Sums of squares for a spin-½ chain with XXZ, ZIZ and XX terms

Each site n ∈ ℤ has a spin ½, with Pauli matrices Xₙ, Yₙ, Zₙ, and

H = Σₙ [XₙXₙ₊₁Zₙ₊₂ − 0.5 ZₙZₙ₊₂ + 0.5 XₙXₙ₊₁].

Bound the ground-state energy per site, e, by writing H as a constant plus squares.

Bounds are rounded outwards (lower ones down, upper ones up). Gaps come from the printed numbers.

Term by term, e ≥ −2. Anticommuting terms do better, with a term shared among its translates where that helps: (0.5X₁X₂Z₃ − 0.5Z₁Z₃ + 0.5X₂X₃Z₄ + 0.5X₃X₄)² = 1, so e ≥ −1.

A square A†A has a nonnegative mean, and a Pauli string's lies in [−1, 1]. Write ≃ for equality once summed over translates.
A = 2 + X₃X₄ − Z₁Z₃ + X₁X₂Z₃ + X₂X₃Z₄ has A†A = 8 + 4X₃X₄ − 4Z₁Z₃ + 4X₁X₂Z₃ + 4X₂X₃Z₄ ≃ 8 + 4X₁X₂ − 4Z₁Z₃ + 8X₁X₂Z₃.
The summand of H is then ≃ 0.125 A†A − 1, so e ≥ −1. That does no better than the anticommuting sets.

Matrix-product states of bond dimension χ give e ≤ −0.906 (χ = 2), −0.9205 (χ = 4), −0.9214 (χ = 8) and −0.9215 (χ = 16 to 32). The best product state found has −0.8849, which puts the correlation energy at about 0.0366. Gaps to −0.9215 below are fractions of that.

A semidefinite program finds the best squares built from all strings, of limited length, in a window of sites, with leftover terms of H bounded by their size:

most factors | most sites spanned | window | strings | e ≥ | gap | time
1 | 1 | 4 | 13 | −2 | 29× | 0.01 s
1 | 1 | 12 | 37 | −2 | 29× | 0.02 s
2 | 2 | 4 | 40 | −1.017 | 261% | 0.02 s
2 | 2 | 10 | 112 | −0.994 | 198% | 0.09 s
2 | 3 | 6 | 100 | −0.951 | 81% | 0.07 s
3 | 3 | 4 | 112 | −1.00001 | 215% | 0.06 s
3 | 3 | 6 | 208 | −0.9296 | 22% | 0.5 s
2 | 3 | 10 | 184 | −0.947 | 70% | 0.4 s
3 | 3 | 8 | 304 | −0.9264 | 13% | 3 s
3 | 4 | 6 | 397 | −0.9294 | 22% | 3 s

So −0.9264 ≤ e ≤ −0.9215. The lower bound comes from the row (3, 3, 8), by a separate certificate that is not printed.

uncertified mean | best row's optimum | trial state
XₙXₙ₊₁Zₙ₊₂ | −0.407 | −0.403
ZₙZₙ₊₂ | 0.486 | 0.502
XₙXₙ₊₁ | −0.553 | −0.535